Testing a local energy with a kink for a quartic potential on the line

(a) A particle on the line has H = −d²/dx² + V with V = 4x⁴ − x²/4 − |x|/4 (ħ²/2m = 1). E₀ is its lowest energy. It is claimed that ξ = exp(3|x|/2 − 11x²/5 + 2|x|³/5) has Hξ/ξ ≥ C = 43/20 for x ≠ 0, and hence that E₀ ≥ C. Check the argument and its conclusion.
(b) As in (a), with V = 4x⁴ − x²/2 − |x|/4, ξ = exp(3|x|/2 − 43x²/20 + 11|x|³/30) and C = 41/20.
(c) As in (a), with V = 4x⁴ − x² − |x|/4, ξ = exp(3|x|/2 − 25x²/12 + |x|³/3) and C = 11/6.

Bounds are rounded outwards (lower ones down, upper ones up). Gaps and percentages come from the rounded numbers as printed.

(a) The ground state has no node, so work among even states. By symmetry all formulas are written for x > 0.

With W = −ξ′/ξ = −6x²/5 + 22x/5 − 3/2 and U = V + W′ − W²,
  W′ = 22/5 − 12x/5 and W² = 36x⁴/25 − 264x³/25 + 574x²/25 − 66x/5 + 9/4
  U = 64x⁴/25 + 264x³/25 − 2321x²/100 + 211x/20 + 43/20
  U − 43/20 = (64/25)x²(x − 3/4)² + (72/5)x(x − 493/576)² + 23x/23040 ≥ 0
so the premise is right. But W jumps from 3/2 to −3/2 at the origin, which adds −3δ(x) to U. The argument proves only H + 3δ(x) ≥ 43/20.

The state ψ = e^(−a²x²/2) has ⟨xⁿ⁺²⟩/⟨xⁿ⟩ = (n + 1)/(2a²) and ⟨x⟩ = 1/(√π·a), and kinetic energy a²/2. So ⟨H⟩ = a²/2 + 3/a⁴ − 1/(8a²) − 1/(4√π·a), which has a minimum near a = 1.49, and a = 3/2 gives E₀ ≤ 9/8 + 16/27 − 1/18 − 1/(6√π) < 1.569. That is less than C, so the conclusion is false.

A valid lower bound. For real W(x), integrating ‖ψ′ + Wψ‖² by parts gives H = A†A + U, with A = d/dx + W and U = V + W′ − W² (W(0) = 0 leaves no boundary term). As A†A ≥ 0, E₀ ≥ inf U, and a number lies under U if the difference can be written with no negative term. With W = bx² + ax, U = (4 − b²)x⁴ − 2abx³ − (a² + 1/4)x² + (2b − 1/4)x + a, and inf U is largest near a = 1.35 and b = 0.809. For W = 2x²/3 + 4x/3,
  W′ = 4x/3 + 4/3 and W² = 4x⁴/9 + 16x³/9 + 16x²/9
  U = 32x⁴/9 − 16x³/9 − 73x²/36 + 13x/12 + 4/3
  U − 2513/1944 = (x − 2/3)²(32x²/9 + 80x/27 + 5/648) + (217/648)(x − 1/3)² ≥ 0
so E₀ ≥ 2513/1944 > 1.292.

So 1.292 ≤ E₀ ≤ 1.569, a gap of 17% of the zero-point energy (1.59). Numerically (uncertified) E₀ ≈ 1.5274. On the same scale the lower bound misses it by 15%, and the upper by 2.6%. C = 2.15 lies above the numerical E₀ by 39% of that scale.

(b) With W = −ξ′/ξ = −11x²/10 + 43x/10 − 3/2 and U = V + W′ − W²,
  W′ = 43/10 − 11x/5 and W² = 121x⁴/100 − 473x³/50 + 2179x²/100 − 129x/10 + 9/4
  U = 279x⁴/100 + 473x³/50 − 2229x²/100 + 209x/20 + 41/20
  U − 41/20 = (279/100)x²(x − 3/4)² + (2729/200)x(x − 7/8)² + 31x²/1600 + 39x/12800 ≥ 0
so the premise is right. But W jumps from 3/2 to −3/2 at the origin, which adds −3δ(x) to U. The argument proves only H + 3δ(x) ≥ 41/20.

The state ψ = e^(−a²x²/2) has ⟨xⁿ⁺²⟩/⟨xⁿ⟩ = (n + 1)/(2a²) and ⟨x⟩ = 1/(√π·a), and kinetic energy a²/2. So ⟨H⟩ = a²/2 + 3/a⁴ − 1/(4a²) − 1/(4√π·a), which has a minimum near a = 1.48, and a = 3/2 gives E₀ ≤ 9/8 + 16/27 − 1/9 − 1/(6√π) < 1.513. That is less than C, so the conclusion is false.

A valid lower bound. With W = bx² + ax, U = (4 − b²)x⁴ − 2abx³ − (a² + 1/2)x² + (2b − 1/4)x + a, and inf U is largest near a = 1.28 and b = 0.833. For W = x² + 5x/4,
  W′ = 2x + 5/4 and W² = x⁴ + 5x³/2 + 25x²/16
  U = 3x⁴ − 5x³/2 − 33x²/16 + 7x/4 + 5/4
  U − 31/25 = 3x⁴ − 5x³/2 − 33x²/16 + 7x/4 + 1/100 = x(x − 5/6)²(3x + 5/2) + x²/48 + x/72 + 1/100 ≥ 0
so E₀ ≥ 31/25 = 1.24.

So 1.240 ≤ E₀ ≤ 1.513, a gap of 18% of the zero-point energy (1.56). Numerically (uncertified) E₀ ≈ 1.4677. On the same scale the lower bound misses it by 15%, and the upper by 2.9%. C = 2.05 lies above the numerical E₀ by 37% of that scale.

(c) With W = −ξ′/ξ = −x² + 25x/6 − 3/2 and U = V + W′ − W²,
  W′ = 25/6 − 2x and W² = x⁴ − 25x³/3 + 733x²/36 − 25x/2 + 9/4
  U = 3x⁴ + 25x³/3 − 769x²/36 + 41x/4 + 23/12
  U − 11/6 = 3x⁴ + 25x³/3 − 769x²/36 + 41x/4 + 1/12 = (x − 7/8)²(3x² + 163x/12 + 16/147) + 113x²/28224 + 73x/1792 ≥ 0
so the premise is right. But W jumps from 3/2 to −3/2 at the origin, which adds −3δ(x) to U. The argument proves only H + 3δ(x) ≥ 11/6.

The state ψ = e^(−a²x²/2) has ⟨xⁿ⁺²⟩/⟨xⁿ⟩ = (n + 1)/(2a²) and ⟨x⟩ = 1/(√π·a), and kinetic energy a²/2. So ⟨H⟩ = a²/2 + 3/a⁴ − 1/(2a²) − 1/(4√π·a), which has a minimum near a = 1.45, and a = 3/2 gives E₀ ≤ 9/8 + 16/27 − 2/9 − 1/(6√π) < 1.402. That is less than C, so the conclusion is false.

A valid lower bound. With W = bx² + ax, U = (4 − b²)x⁴ − 2abx³ − (a² + 1)x² + (2b − 1/4)x + a, and inf U is largest near a = 1.15 and b = 0.886. For W = 5x²/6 + 7x/6,
  W′ = 5x/3 + 7/6 and W² = 25x⁴/36 + 35x³/18 + 49x²/36
  U = 119x⁴/36 − 35x³/18 − 85x²/36 + 17x/12 + 7/6
  U − 1681/1536 = (x − 3/4)²(119x²/36 + 217x/72 + 41/576) + (11/48)(x − 3/8)² ≥ 0
so E₀ ≥ 1681/1536 > 1.094.

So 1.094 ≤ E₀ ≤ 1.402, a gap of 21% of the zero-point energy (1.50). Numerically (uncertified) E₀ ≈ 1.3445. On the same scale the lower bound misses it by 17%, and the upper by 3.8%. C ≈ 1.8333 lies above the numerical E₀ by 33% of that scale.